Effective mass along ∇x from the ground state's density, in a tetragonal lattice with space group P4̄m2

In the infinite continuum, H = −∇² + (∇²√ρ)/√ρ has ground state √ρ, where

ρ = 1 − 0.25 C₁ + 0.25 C₂ + 0.25 C₃
C₁ = cos x + cos y
C₂ = cos z
C₃ = cos x sin z − cos y sin z

The coordinates are the phases of the reciprocal basis vectors, in which ∇² = ∂x² + ∂y² + 1.5∂z². For small k along ∇x the lowest band is φ|k|². Bound φ = m/m*, which is also a mean-field condensate's superfluid fraction at this density.

Bounds are rounded outwards (lower ones down, upper ones up). Percentages come from the printed numbers.

For periodic u, the state √ρ exp(iκ(x + u)) has energy κ²J, where J = ⟨ρ|∇(x + u)|²⟩ is a mean over the cell. The best u is exact to order κ², so φ = min J. Subdividing the cell proves 0.24 ≤ ρ ≤ 1.76, so φ ≥ 0.24. By Cauchy–Schwarz, any conserved current also gives a lower bound. A uniform one gives φ ≥ 1/⟨1/ρ⟩ ≥ 0.85, and straight streamlines (Leggett) the mean of each line's harmonic mean, φ ≥ 0.94. At fixed x, ρ averages to 1 − 0.25 cos x, so the best u(x) gives the harmonic mean of that, φ ≤ 0.969.

Any u has a residual r = ∇·ρ∇(x + u), and correcting it would lower J by exactly ⟨r (−∇·ρ∇)⁻¹ r⟩. Replacing ρ there by its extremes puts the minimum between J − R/0.24 and J − R/1.76, where R = ⟨r (−∇²)⁻¹ r⟩. These ten waves are needed, with −∇²f = tf:

wave | t | mean square
f₁ = sin x | 1 | 1/2
f₂ = sin x sin z | 2.5 | 1/4
f₃ = sin x cos y | 2 | 1/4
f₄ = sin x cos z | 2.5 | 1/4
f₅ = sin x cos y sin z | 3.5 | 1/8
f₆ = sin 2x | 4 | 1/2
f₇ = sin 2x sin z | 5.5 | 1/4
f₈ = sin x sin 2z | 7 | 1/4
f₉ = sin x cos y cos 2z | 8 | 1/8
f₁₀ = sin 2x cos 2z | 10 | 1/4

∇x·∇C₁ = −f₁, ∇x·∇C₂ = 0 and ∇x·∇C₃ = −f₂. So u = 0 has r = 0.25 f₁ − 0.25 f₂ and R = 0.25²×(1/2)/1 + 0.25²×(1/4)/2.5 ≈ 0.03750, giving 0.843 ≤ φ ≤ 0.979, which gains nothing from below. Next vary u in f₁ and f₂.

−∇·(C₁∇f₁) = f₃ + f₆
−∇·(C₂∇f₁) = f₄
−∇·(C₃∇f₁) = −f₅ + f₇
−∇·(C₁∇f₂) = (5/2) f₅ + (7/4) f₇
−∇·(C₂∇f₂) = 2 f₈
−∇·(C₃∇f₂) = −(1/2) f₃ + (1/2) f₆ + 2 f₉ − (5/4) f₁₀

With coefficients c₁ and c₂, J = 1 − 0.25 c₁ + 0.125 c₂ + 0.5 c₁² + 0.625 c₂². Near its minimum, u = 0.25 f₁ − 0.1 f₂ has J ≈ 0.96250 and
r = 0.05 f₃ − 0.0625 f₄ + 0.075 f₆ − 0.10625 f₇ + 0.05 f₈ + 0.05 f₉ − 0.03125 f₁₀.
Then R ≈ 0.00207 (its largest parts being 34% from f₆, 25% from f₇ and 19% from f₄), so 0.9538 ≤ φ ≤ 0.9614. The best u has the symmetry of ∇x·∇ρ, and all such waves up to a cutoff give:

symmetrized waves in u | J ≤ | φ ≥ | φ ≤ | width/(1 − φ) | time
4 with t ≤ 2.5 | 0.9618 | 0.9556 | 0.9610 | 14% | 1 ms
9 with t ≤ 5 | 0.9610 | 0.9577 | 0.9606 | 7.3% | 0.7 ms
20 with t ≤ 8 | 0.96020 | 0.95967 | 0.96013 | 1.2% | 0.8 ms
47 with t ≤ 14.5 | 0.960062 | 0.959986 | 0.960052 | 0.17% | 5 ms
104 with t ≤ 25 | 0.9600393 | 0.9600359 | 0.9600388 | 0.0073% | 3 ms
230 with t ≤ 41.5 | 0.96003828 | 0.96003814 | 0.96003826 | 0.00030% | 10 ms

So 1.04162515 ≤ m*/m ≤ 1.04162529. Second order in ρ − 1 gives 1 − 0.03750, which is provably too high, by about 6.2% of 1 − φ. Along ∇z, φ lies in [0.9459, 0.9460], so that direction is heavier.

Changing the modulation gives:

ρ | second order | certified φ
1 − 0.125 C₁ + 0.125 C₂ + 0.125 C₃ | 0.9906 | [0.9904, 0.9905]
1 + 0.25 C₂ + 0.25 C₃ | 0.9938 | [0.9935, 0.9936]
1 − 0.25 C₁ + 0.25 C₃ | 0.9625 | [0.9607, 0.9608]
1 − 0.25 C₁ + 0.25 C₂ | 0.9688 | [0.9671, 0.9672]